Using the spin of an open shell in a 2-RDM bound: 7 electrons in 6 orbitals of the radical anion of iminoborane with its H3–B–N–H4 dihedral at 95°

BH₂N⁻, the radical anion of iminoborane (SMILES B=N), turned about its B–N bond so that the dihedral H3–B–N–H4 is 95° (from 180°). Bond lengths in Å: B–N 1.36; N–H4 1.04. We keep 7 electrons in 6 localized ROHF/6-31G orbitals of the doublet, and freeze the other 8. Filled in the mean field: 1 = σ(N–H4), 2 = sp(B) − sp(N), 3 = π(B–N). Half filled: 4 = sp(B) + p(N). Empty: 5 = π*(B–N), 6 = σ*(N–H4).

H = Σ h_pq E_pq + ½ Σ (pq|rs)(E_pq E_rs − δ_qr E_ps), where E_pq = a_p†a_q + b_p†b_q, and a and b annihilate up and down electrons. Our bounds are for this finite model, defined by these rounded integrals, with h_pq = h_qp, (pq|rs) = (qp|rs) = (rs|pq) and all others zero. Repulsion integrals under 15 were replaced by their mean field. All energies are in millihartree.
h11 = −3251, h22 = −2920, h33 = −2778, h44 = −1807, h55 = −1933, h66 = −2377, h12 = 135, h13 = 4, h14 = 2, h15 = 211, h16 = −504, h23 = −13, h24 = 155, h25 = 328, h26 = 72, h34 = −407, h35 = 120, h45 = 7, h46 = 3
(11|11) = 682, (11|22) = 478, (11|33) = 463, (11|44) = 286, (11|55) = 326, (11|66) = 652, (22|22) = 577, (22|33) = 487, (22|44) = 323, (22|55) = 381, (22|66) = 481, (33|33) = 518, (33|44) = 343, (33|55) = 370, (33|66) = 459, (44|44) = 400, (44|55) = 377, (44|66) = 278, (55|55) = 456, (55|66) = 317, (66|66) = 672
(12|12) = 34, (13|13) = 30, (15|15) = 26, (16|16) = 170, (23|23) = 32, (24|24) = 24, (25|25) = 68, (26|26) = 26, (34|34) = 73, (35|35) = 15, (36|36) = 19, (45|45) = 32
(11|12) = −36, (11|15) = −81, (11|16) = 33, (11|24) = −37, (11|25) = −61, (11|26) = −24, (11|34) = 96, (11|35) = −24, (22|12) = −23, (22|15) = −29, (22|16) = 120, (22|24) = −42, (22|25) = −94, (22|26) = −25, (22|34) = 85, (22|35) = −25, (22|56) = −19, (33|15) = −28, (33|16) = 113, (33|24) = −27, (33|25) = −63, (33|34) = 82, (33|35) = −22, (33|56) = −23, (44|16) = 49, (44|24) = 15, (44|25) = 15, (44|34) = −37, (55|12) = 15, (55|15) = 18, (55|16) = 60, (55|25) = 17, (55|34) = −19, (66|12) = −37, (66|15) = −78, (66|16) = 25, (66|24) = −40, (66|25) = −74, (66|26) = −25, (66|34) = 100, (66|35) = −26
(12|25) = 16, (12|26) = 24, (13|36) = 19, (15|25) = 19, (15|34) = −25, (16|24) = −16, (16|25) = −39, (16|26) = −15, (16|34) = 35, (16|56) = −34, (24|25) = 24, (24|34) = −26, (25|34) = −46, (34|35) = −16

How cheaply can we narrow the window on the energy E of the lowest doublet, and how much comes from its spin alone? The variational 2-RDM (two-electron reduced density matrix) lower bound, or bootstrap, is a semidefinite program. Its unknowns are the one- and two-body moments (expectation values), and it minimizes ⟨H⟩ under conditions that the true state meets. The moments that it finds, the minimizer, need not be those of any state. They can be taken real, and averaged over spin rotations. For an open shell, averaging over rotations makes the program smaller but the bound weaker. We start with the sum rules ⟨N⟩ = 7, ⟨E_pq N⟩ = 7⟨E_pq⟩ and ⟨S²⟩ = ¾, and with ⟨O†O⟩ ≥ 0 for every O that removes two electrons (the P condition), adds two (Q) or moves one (G). Our plan from the start is to take the state with Sz = S in place of the average over rotations. In the first step we compare that with some cheap conditions, and then we set a target for the gap. At each later step we try further conditions, going on to larger ones, up to a limit, if none gains much. We shortlist them by their results, and from that list keep the cheapest that meets the target, or else the cheapest that gains at least half as much as the best.

For orbital 1, say, α1 = a1†a1, β1 = b1†b1, α1′ = 1 − α1, n1 = E11, m1 = 2 − n1, q1 = n1 − 1, S1 is its spin, and z1, s1 and d1 project on zero, single and double occupation. A configuration lists the number of electrons in each orbital. The upper bound comes from a trial state, here the lowest doublet eigenvector, at −10638.837. Its main configurations, with their weights rounded down, are 222100 96.0%, 211210 0.92%, 022102 0.81%, 202120 0.65%, 212110 0.31%, 112111 0.17%. Numbers are computed in floating point unless they are called proved. Proved bounds are rounded outwards. Unproved energies and gains can be off by 1 in their last digit, as we round them so that they add up. Working uses the printed numbers, an expectation value given without working uses the unrounded moments, and a 0 may be a small number rounded.

Step 1. P, Q and G give −10645.961, which leaves a gap of 7.124. We show a few of the moments, rounded, in units of 10⁻⁴. We mostly pick ones that differ a lot from the trial state's, or that a test below depends on.
moment | meaning | trial state | minimizer
n5 | electrons in π*(B–N) | 371 | 602
m1n6 | holes in σ(N–H4) times electrons in σ*(N–H4) | 374 | 483
n5n6 | electrons in π*(B–N) times electrons in σ*(N–H4) | 28 | 334
S2·S4 | spin correlation of orbital 2 and orbital 4 | −5 | 21
S4·S5 | spin correlation of orbital 4 and π*(B–N) | 4 | 79
E43 | an electron from π(B–N) to orbital 4 | −280 | −314
E51E43 | electrons from σ(N–H4) to π*(B–N) and from π(B–N) to orbital 4 | 529 | 1147
Against the trial state, the minimizer changes the terms of H that move no electrons by +10.24. Among the others, it saves most on moving an electron from π(B–N) to orbital 4 (−3.33), then two electrons from σ(N–H4) and π(B–N) to orbital 4 and π*(B–N) (−3.09), then a pair from σ(N–H4) to σ*(N–H4) (−2.86).

In this step we search separately for inequalities that involve the total spin, and reserve up to two numbered tests for them, even if other kinds of test promise more. To find the other numbered tests, we scan thousands of simple inequalities and equations at the minimizer, and pick a few that it breaks, favouring short ones with a large estimated gain.

(1) Let T = S3 + S4, the spin of π(B–N) and orbital 4, and R = S − T. They must couple to spin ½, so T·S = ½(S² + T² − R²) is 0 if T² = 0, and otherwise has these ranges: T² = ¾, −¼ to ¾; T² = 2, −½ to 1. So T² − T·S ≥ 0.
⟨T·R⟩ = ⟨S1·S3 + S2·S3 + S3·S5 + S3·S6 + S1·S4 + S2·S4 + S4·S5 + S4·S6⟩ = 10 + 0 + (−15) + (−11) + (−1) + 21 + 79 + (−16) = 67
With T·S = T² + T·R, ⟨T² − T·S⟩ = ⟨−T·R⟩ = −67, which is impossible. The trial state gives 1.

(2) While orbital 4 holds one electron, the other orbitals have spin 0 or 1, to make ½ in all. Then S4·S = ½(S² + S4² − (S − S4)²) is ¾ or −¼. So S4·S ≤ ¾ s4.
⟨S4·S⟩ = ⟨¾ s4 + S1·S4 + S2·S4 + S3·S4 + S4·S5 + S4·S6⟩ = ¾(9740) + (−1) + 21 + (−49) + 79 + (−16) = 7339
⟨¾ s4 − S4·S⟩ = ¾(9740) − 7339 = −34, which is impossible. The trial state gives 1.3.

(3) An odd number of electrons in σ(N–H4), π*(B–N) and σ*(N–H4) leaves a net spin. With Y = m1 + n5 − n6 − 1 and T = S1 + S5 + S6, Y + 2Tz is odd, so its square is at least 1, and averaging over rotations gives 3Y² + 4T² ≥ 3.
⟨Y²⟩ = ⟨1 − m1 − n5 + 3 n6 + 2 z1 + 2 d5 + 2 d6 + 2 m1n5 − 2 m1n6 − 2 n5n6⟩ = 10000 − 277 − 602 + 3(284) + 2(111) + 2(148) + 2(131) + 2(226) − 2(483) − 2(334) = 9571
⟨T²⟩ = ⟨¾ s1 + ¾ s5 + ¾ s6 + 2 S1·S5 + 2 S1·S6 + 2 S5·S6⟩ = ¾(56) + ¾(305) + ¾(23) + 2(−48) + 2(−13) + 2(6) = 178
⟨3Y² + 4T² − 3⟩ = 3(9571) + 4(178) − 30000 = −575, which is impossible. The trial state gives 358. Mixing in 575/933 ≈ 62% of the trial state would repair it, so alone it can close at most that much of the gap.

Erdahl's T1 condition is ⟨O†O + OO†⟩ ≥ 0 for any sum O of products of three annihilators. The three-body terms cancel. Three sets in braces give the orbitals for each of O's three factors. Doublet or quartet limits O to that spin. We can ask that a few orbitals have a positive reduced density matrix, with only the electron numbers and spins that the other orbitals can complete. Its higher moments are new unknowns, shared with any other condition on those orbitals.
A condition's cost is its number of Lagrange multipliers: one for an equation or inequality, and r(r + 1)/2 for each spin block with r rows, which makes 2034 for P, Q and G. Its least eigenvalue is that of its matrix at the current minimizer, in the moments' units, with a row for each distinct product of operators. Its gain is the rise in the bound when we add it and solve again. A density matrix has a row for each allowed state. Higher moments are chosen to make the least eigenvalue as large as possible, even where kept conditions share them.
Instead of averaging over rotations, we can take the member |ψ⟩ of the multiplet with Sz = S. Its up and down moments are then separate unknowns, the sum rules say that N↑ − 4, N↓ − 3 and S₊ = Σ a_p†b_p annihilate it, and each block has one change in Sz instead of one spin.
To search for good orbitals for a type of condition, we estimate the gains of many choices, solve with up to three of the most promising, and list the best. Other candidates may just take the orbitals of a numbered test. In all we solve with 13 conditions, and list 11.
condition | cost | least eigenvalue | gain
(1) alone | 1 | – | 0.171
(2) alone | 1 | – | 0.042
(3) alone | 1 | – | 0.192
(2) for every choice of orbitals | 6 | – | 0.042
(1) for every choice of orbitals | 15 | – | 0.225
(3) for every choice of orbitals | 60 | – | 0.193
quartet T1 | 210 | −36 | 1.096
density matrices of {1,2,5}, {1,5,6} and {2,3,4} | 312 | −5.6 | 2.311
density matrix of {1,2,5,6} | 846 | −2.0 | 3.397
T1 on {1,5}{1,3,4,6}{2,3,4,5,6} | 1264 | −87 | 3.371
P, Q and G for Sz = S | 5772 | – | 4.126
Taking Sz = S gains most in this table, but we put a low cap on the others' cost. Adding all of T1 instead would gain 5.234 at a cost of 2695. As planned, we take Sz = S from now on, and the gap falls to 2.998. We set a target of 0.4.

Step 2.
moment | meaning | trial state | minimizer
m1n6 | holes in σ(N–H4) times electrons in σ*(N–H4) | 374 | 437
m2n6 | holes in orbital 2 times electrons in σ*(N–H4) | 42 | 172
n5n6 | electrons in π*(B–N) times electrons in σ*(N–H4) | 28 | 195
α4 − β4 | spin density of orbital 4 | 9827 | 9740
α5 − β5 | spin density of π*(B–N) | 30 | 85

T2 is like T1, but for products of a creator followed by two annihilators. The negative eigenvalues of the whole T1 matrix, over spin orbitals, add up to −982 in those units, with most weight on products of the orbitals 136 (12%), 126 (11%), 245 (7%) and 445 (6%). Those of T2 add up to −4523, led by 5†16 (5%), 4†16 (3%), 1†15 (3%) and 6†16 (3%).

(4) This tests the amplitude for moving two electrons from σ(N–H4) and π(B–N) to orbital 4 and π*(B–N) with the T2 operators u = b4†a1a6, v = b4†a1a5 and w = b3†a5a6, writing (u,v) for ⟨u†v + vu†⟩.
(u,u) = ⟨α1β4′α6 + α1′β4α6′⟩ = ⟨α6 + α1′β4 − α1′α6 − β4α6⟩ = 133 + 40 − 111 − 64 = −2, which is already impossible
(v,v) = ⟨α1β4′α5 + α1′β4α5′⟩ = ⟨α5 + α1′β4 − α1′α5 − β4α5⟩ = 271 + 40 − 63 − 102 = 146
(w,w) = ⟨β3′α5α6 + β3α5′α6′⟩ = ⟨1 − β3′ − α5 − α6 + β3′α5 + β3′α6 + α5α6⟩ = 10000 − 191 − 271 − 133 + 95 + 58 + 58 = 9616
(u,v) = ⟨a6†a5 − a6†a5α1′ − a6†a5β4⟩ = 32 − 1 − (−18) = 49
(u,w) = ⟨−a5†b4†b3a1⟩ = −458
(v,w) = ⟨a6†b4†b3a1⟩ = −161
For O = 20u − 5v + w, (O,O) = 400(−2) + 25(146) + 9616 − 200(49) + 40(−458) − 10(−161) = −14044, which is impossible. The trial state gives 6238. So alone it can close at most 14044/20282 ≈ 69% of the gap.

(5) X = α1′ + β2′ − α6 takes integer values, so X(X − 1) ≥ 0.
⟨½X(X − 1)⟩ = ⟨α6 + α1′β2′ − α1′α6 − β2′α6⟩ = 133 + 28 − 111 − 63 = −13, which is impossible. The trial state gives 10.6. So alone it can close at most 13/23.6 ≈ 55% of the gap.

(6) In a doublet, the spins of orbital 4 and π*(B–N) are correlated equally along every axis, since S4·S5 − 3 S4z S5z has spin 2, which can't couple ½ to ½.
⟨S4·S5 − 3 S4z S5z⟩ = ⟨−½ α4α5 + ½ β4α5 + ½ α4β5 − a4†b5†b4a5 − ½ β4β5⟩ = −½(215) + ½(102) + ½(144) − (−1) − ½(78) = −22.5, which is impossible.

Braces limit O to some orbitals. Spin-resolved P, Q and G count only the part of O|ψ⟩ whose spin equals its Sz = M ≥ 0. With O′ = [S₊, O] and O″ = [S₊, O′], its squared norm is ⟨O†O⟩ − ⟨O′†O′⟩/(2M + 2) + ⟨O″†O″⟩/(2(2M + 2)(2M + 3)). The quadrupole sum rules say that all two-body operators of spin 2 have zero expectation in a doublet.
We solve with 18 conditions, and list 12. From a long list like this one we also drop some at random, but never the best of all.
condition | cost | least eigenvalue | gain
(4) alone | 1 | – | 0.229
(5) alone | 1 | – | 0.054
(4) with any coefficients | 6 | −35 | 0.274
(5) for every choice of orbitals | 60 | – | 0.054
T1 on {1,2,6} | 92 | −22 | 0.381
quadrupole sum rules | 120 | – | 0.322
density matrix of {1,5,6} | 218 | – | 1.069
T1 on {1,6}{5,6}{2,5,6} | 326 | −32 | 0.713
spin-resolved Q | 786 | −6.9 | 0.065
spin-resolved P | 786 | −5.3 | 0.041
T2 on {1,2,4,5,6}†{1}{5,6} | 1040 | −29 | 0.545
spin-resolved G | 3294 | −17 | 0.254
We keep the density matrix of {1,5,6}, and the gap falls to 1.929.

Step 3.
moment | meaning | trial state | minimizer
m3n6 | holes in π(B–N) times electrons in σ*(N–H4) | 17 | 109
q4n6 | excess electrons in orbital 4 times electrons in σ*(N–H4) | 13 | 101
α4 − β4 | spin density of orbital 4 | 9827 | 9754
α5 − β5 | spin density of π*(B–N) | 30 | 71
E51E43 | electrons from σ(N–H4) to π*(B–N) and from π(B–N) to orbital 4 | 529 | 694

The negative eigenvalues of T1 add up to −640, led by 136 (12%), 126 (9%), 256 (8%) and 245 (7%). Those of T2 add up to −2832, led by 4†16 (4%), 5†16 (3%), 6†16 (3%) and 1†25 (3%).

(7) In a doublet, the spins of π(B–N) and orbital 4 are correlated equally along every axis, since 3 S3z S4z − S3·S4 has spin 2, which can't couple ½ to ½.
⟨3 S3z S4z − S3·S4⟩ = ⟨−½ α3′α4 + ½ β3′α4 + ½ α3′β4 + a3†b4†b3a4 − ½ β3′β4⟩ = −½(26) + ½(157) + ½(18) + 7 − ½(176) = −6.5, which is impossible.

T2′ extends T2 by letting each of its two squares add its own single annihilators, on any of the same orbitals, to O.
We solve with 21 conditions, and list 12.
condition | cost | least eigenvalue | gain
T1 on {1,2,6} | 92 | −9.3 | 0.080
T2 on {3,4} | 116 | −0.21 | 0.000
quadrupole sum rules | 120 | – | 0.172
density matrix of {1,2,6} | 218 | – | 0.193
spin-resolved Q | 786 | −2.9 | 0.020
spin-resolved P | 786 | −2.3 | 0.015
density matrices of {1,2,5}, {1,2,6}, {1,3,6} and {3,4,6} | 872 | – | 0.324
T1 on {1,5}{1,6}{2,3,4} | 1020 | −23 | 0.317
T2 on {1,2,3,4,5,6}†{6}{1,2,6} | 1962 | −16 | 0.129
T2′ on {1,2,3,4,5}†{6}{1,5,6} | 2366 | −23 | 0.151
T1 on {1,2,3,5,6} | 2660 | −22 | 0.743
spin-resolved G | 3294 | −9.5 | 0.146
We keep T1 on {1,2,3,5,6}, and the gap falls to 1.186.

Step 4.
moment | meaning | trial state | minimizer
n5 | electrons in π*(B–N) | 371 | 410
m3n6 | holes in π(B–N) times electrons in σ*(N–H4) | 17 | 68
α4 − β4 | spin density of orbital 4 | 9827 | 9782
α5 − β5 | spin density of π*(B–N) | 30 | 56
E51E43 | electrons from σ(N–H4) to π*(B–N) and from π(B–N) to orbital 4 | 529 | 660
Against the trial state, the minimizer changes the terms of H that move no electrons by +2.70. Among the others, it saves most on moving two electrons from σ(N–H4) and π(B–N) to orbital 4 and π*(B–N) (−0.65), then an electron from π(B–N) to orbital 4 (−0.63), then two electrons from σ(N–H4) and orbital 2 to π*(B–N) and σ*(N–H4) (−0.56).

The negative eigenvalues of T1 add up to −237, led by 136 (11%), 245 (8%), 445 (6%) and 345 (6%). Those of T2 add up to −1130, led by 5†16 (3%), 1†25 (3%), 4†16 (2%) and 3†25 (2%).

We solve with 15 conditions, and list 11.
condition | cost | least eigenvalue | gain
quadrupole sum rules | 120 | – | 0.083
T1 on {3,4}{5,6}{1,5,6} | 548 | −5.9 | 0.045
T2 on {4,5}†{2,3}{4,5} | 672 | −2.3 | 0.001
spin-resolved P | 786 | −0.91 | 0.005
spin-resolved Q | 786 | −3.0 | 0.014
density matrices of {1,2,5}, {1,2,6}, {1,3,6} and {3,4,6} | 872 | – | 0.033
density matrices of {1,2,3}, {2,3,4}, {2,4,5} and {3,4,5} | 872 | – | 0.057
T1 on {1,2,3,4,5} | 2660 | −12 | 0.239
spin-resolved G | 3294 | −4.9 | 0.057
T2 on {3,4,5}†{4,5}{1,2,3,4,5} | 5292 | −8.6 | 0.057
all of T1 | 8610 | −18 | 0.688
The last addition has cut the gain of the density matrices of {1,2,5}, {1,2,6}, {1,3,6} and {3,4,6} from 0.324 to 0.033. We keep all of T1, and the gap falls to 0.498.

Step 5. The unit is now 10⁻⁵.
moment | meaning | trial state | minimizer
α4 − β4 | spin density of orbital 4 | 98275 | 98107
α5 − β5 | spin density of π*(B–N) | 300 | 429
S2·S4 | spin correlation of orbital 2 and orbital 4 | −49 | −95
S4·S5 | spin correlation of orbital 4 and π*(B–N) | 43 | 80
E61E52 | electrons from σ(N–H4) to σ*(N–H4) and from orbital 2 to π*(B–N) | 8341 | 8977

The whole T1 matrix has hardly any negative part. The negative eigenvalues of T2 add up to −1314, led by 6†16 (6%), 1†15 (4%), 1†25 (4%) and 1†16 (4%).

(8) In a doublet, the spins of π(B–N) and π*(B–N) are correlated equally along every axis, since S3·S5 − 3 S3z S5z has spin 2, which can't couple ½ to ½.
⟨S3·S5 − 3 S3z S5z⟩ = ⟨½ α3′α5 − ½ β3′α5 − ½ α3′β5 − a3†b5†b3a5 + ½ β3′β5⟩ = ½(159) − ½(812) − ½(41) − 19 + ½(696) = −18, which is impossible.

We solve with 12 conditions, and list 10.
condition | cost | least eigenvalue | gain
quadrupole sum rules | 120 | – | 0.026
spin-resolved P | 786 | −1.1 | 0.001
spin-resolved Q | 786 | −4.0 | 0.004
density matrices of {1,2,3}, {1,2,4}, {1,2,5} and {1,2,6} | 872 | – | 0.006
T2 on {1,2,3} | 1422 | 55 | 0.000
T1 on {1,2,3,4,5} | 2660 | 0.67 | 0.000
spin-resolved G | 3294 | −17 | 0.016
T2′ on {1,2,5,6} | 9912 | −17 | 0.029
T2 on {1,2,3,4,5,6}†{1,2,6}{1,5,6} | 15852 | −14 | 0.029
T2 on {1,2,4,5,6} | 33350 | −22 | 0.066
We keep T2 on {1,2,4,5,6}, and the gap falls to 0.432.

In one more step we solve with 8 conditions, but the one that we would keep narrows the gap by only 5%. We stop without it.

The bound falls short of the target. All three spin-resolved conditions and the quadrupole sum rules, in place of our additions, would leave 2.444. Leaving out each addition in turn would lose 0.005, 0.000, 0.410 and 0.066. For comparison, P, Q and G for Sz = S would leave 0.525 with all of T1 at a cost of 8610, or 0.072 with all of T2′ at a cost of 109632.

For the conditions that we kept, the Lagrange multipliers write H as a constant plus terms with nonnegative expectation values (a sum-of-squares certificate, too long to print). Rounding them and the trial state, checking in exact arithmetic and rounding the result outwards proves −10639.270 ≤ E ≤ −10638.837.
Evaluating the certificate in the trial state shows where the remaining gap is, rounded so as to add up: 0.013 in P, 0.020 in Q, 0.209 in G, 0.007 in the density matrix of {1,5,6}, 0.127 in all of T1 and 0.056 in T2 on {1,2,4,5,6}. The other condition has under 0.001.